Bounds on the spin states of a square-planar d⁵ complex

The cluster has seven orbitals and nine electrons, with model parameters in eV:
- ion A: orbitals xz, yz, xy, z² and x²−y² at ε = −11.2, with x²−y² raised by 1; U = 4, J = 0.6
- ligand L: orbitals z² and x²−y² at ε = 0; no interaction
Each atom has Σ εᵢnᵢ + U Σ nᵢ↑nᵢ↓, plus Kanamori's (U − 5J/2)nᵢnⱼ − 2J Sᵢ·Sⱼ + J(c†ᵢ↑c†ᵢ↓cⱼ↓cⱼ↑ + h.c.) for each pair of its orbitals. The hopping −t Σσ (c†ᵢσ cⱼσ + h.c.) has t = 0.6 for A(z²)–L(z²); t = 1.02 for A(x²−y²)–L(x²−y²). Ligand orbitals are named after the d orbitals whose symmetry they share.

E(S) is this finite model's lowest energy with total spin S, measured from −33 eV, the rounded minimum without hopping. Which spin is lowest, and how much of the Hilbert space does a proof need?

Bounds are rounded outwards (lower ones down, upper ones up, after a tiny safety margin that can shift even round values). Unless stated otherwise, differences and percentages come from the printed numbers, and those marked ≤ are rounded up.

Write n(s) for an atom with n electrons and spin s. The atomic multiplets used below are
- A: 5(5/2) at −33; 5(3/2) at −30.566; 5(1/2) at −28.766, −27.362 and −26.434; 6(2) at −29 and −28; 6(1) at −27.252 and −26.6; 6(0) at −26.052 and −25.4; 7(3/2) at −22.8 and −21.8; 7(1/2) at −20
- L: 0 for any filling

Sort the states of spin S into classes by the multiplet on each atom. If a state's parts have lengths xₖ, then ⟨H⟩ ≥ Σ fₖxₖ² − 2Σ τₖₗxₖxₗ, where fₖ is class k's atomic energy and τₖₗ, for l < k, is the norm of the hopping between two classes. So this comparison matrix's lowest eigenvalue bounds E(S) from below. H also conserves the parity of the electron count in each of {A(z²), L(z²)}, {A(x²−y²), L(x²−y²)}, A(xz), A(yz) and A(xy), so each parity sector can have its own matrix, and E(S) is at least the least of their bounds. Numerically a lowest state lies in (even, even, even, odd, even) for S = 1/2, (odd, even, odd, even, odd) for S = 3/2 and (odd, odd, odd, odd, odd) for S = 5/2. There the matrix has 25 classes for S = 1/2, 12 classes for S = 3/2 and four classes for S = 5/2, of which the table lists the main ones.

class | A L | f | τ to earlier rows, S = 1/2 | τ to earlier rows, S = 3/2 | τ to earlier rows, S = 5/2 | x² at the bound, S = 5/2 | true weight
1 | 5(5/2) 4(0) | 0 | no such state | no such state | – | 0.943 | 0.943
2 | 5(3/2) 4(0) | 2.434 | no such state | – | no such state | – | –
3 | 6(2) 3(1/2) | 4 | no such state | 1.10 to 2 | 0.600 to 1 | 0.020 | 0.020
4 | 5(1/2) 4(0) | 4.234 | – | no such state | no such state | – | –
5 | 6(2) 3(1/2) | 5 | no such state | no such state | 1.02 to 1 | 0.036 | 0.036
6 | 5(1/2) 4(0) | 5.638 | – | no such state | no such state | – | –
7 | 6(1) 3(1/2) | 5.748 | 0.587 to 4, 0.441 to 6 | 0.587 to 2 | no such state | – | –
8 | 6(1) 3(1/2) | 6.4 | 1.20 to 4 | 0.851 to 2 | no such state | – | –
9 | 5(1/2) 4(0) | 6.566 | 0.0369 to 7, 0.333 to 8 | no such state | no such state | – | –
10 | 6(0) 3(1/2) | 6.948 | 0.339 to 4, 0.255 to 6, 0.0213 to 9 | no such state | no such state | – | –
11 | 6(0) 3(1/2) | 7.6 | 0.695 to 4, 0.193 to 9 | no such state | no such state | – | –
12 | 7(3/2) 2(1) | 10.2 | 1.13 to 7, 0.566 to 8 | 0.367 to 3, 0.892 to 7, 0.474 to 8 | no such state | – | –
13 | 7(3/2) 2(0) | 11.2 | no such state | 1.14 to 3, 0.121 to 7, 0.883 to 8 | no such state | – | –
14 | 7(1/2) 2(0) | 13 | 0.121 to 7, 1.25 to 8, 0.0698 to 10, 0.721 to 11 | no such state | no such state | – | –
the rest | … | … | … | … | … | 0.0005 | 0.0005

With their entries unrounded, the whole matrices' lowest eigenvalues are at least 3.2667, 1.5789 and −0.2868. Next, keep all states below a cut in f. Alone they give an upper bound. Keeping their coupling to the rest, whose own block is replaced by floors from its comparison matrix, gives a lower bound. For S = 5/2 the cuts keep 1, 1, 11, 11 and 21 of 21 states. The last row is a verified diagonalization, and the others took 1.1 s in all.

method | E(1/2) | E(3/2) | E(5/2)
classes by charge alone | ≥ 2.964 | ≥ 1.361 | ≥ −0.334
classes by multiplet | ≥ 2.819 | ≥ 1.227 | ≥ −0.288
classes by multiplet and parity | ≥ 3.233 | ≥ 1.578 | ≥ −0.287
cut at 1 eV | ≥ 3.233 | ≥ 1.578 | [−0.287, 0.001]
cut at 3 eV | ≥ 3.233 | [1.578, 2.434] | [−0.287, 0.001]
cut at 6 eV | [3.233, 4.020] | [1.579, 1.792] | [−0.287, −0.281]
cut at 10 eV | [3.294, 3.428] | [1.589, 1.665] | [−0.287, −0.281]
cut at 16 eV | [3.322, 3.326] | [1.596, 1.598] | [−0.287, −0.286]
all states | [3.3221, 3.3222] | [1.5969, 1.5970] | [−0.2868, −0.2867]

For S = 5/2 the multiplet bound in the sector shown is tight to 10⁻⁶ eV before rounding. Finer classes needn't help: for S = 1/2 and 3/2, splitting the charge classes by multiplet lowers the bound. The ground state is a sextet, and the quartet is 1883.6 to 1883.8 meV higher. Given its upper bound, the rows down to classes by charge alone already exclude the other spins shown.

With every hopping scaled, the bound by multiplet and parity and a numerical eigenvector give these brackets.

factor | E(1/2) | E(3/2) | E(5/2) | width/|E(5/2)|
0.25 | [4.1613, 4.1672] | [2.36888, 2.36901] | [−0.01859, −0.01858] | ≤0.06%
0.5 | [3.954, 3.978] | [2.1875, 2.1894] | [−0.07377, −0.07376] | ≤0.02%
1.5 | [2.236, 2.427] | [0.758, 0.819] | [−0.61846, −0.61845] | ≤0.01%
2 | [1.021, 1.379] | [−0.204, −0.074] | [−1.04479, −1.04478] | ≤0.01%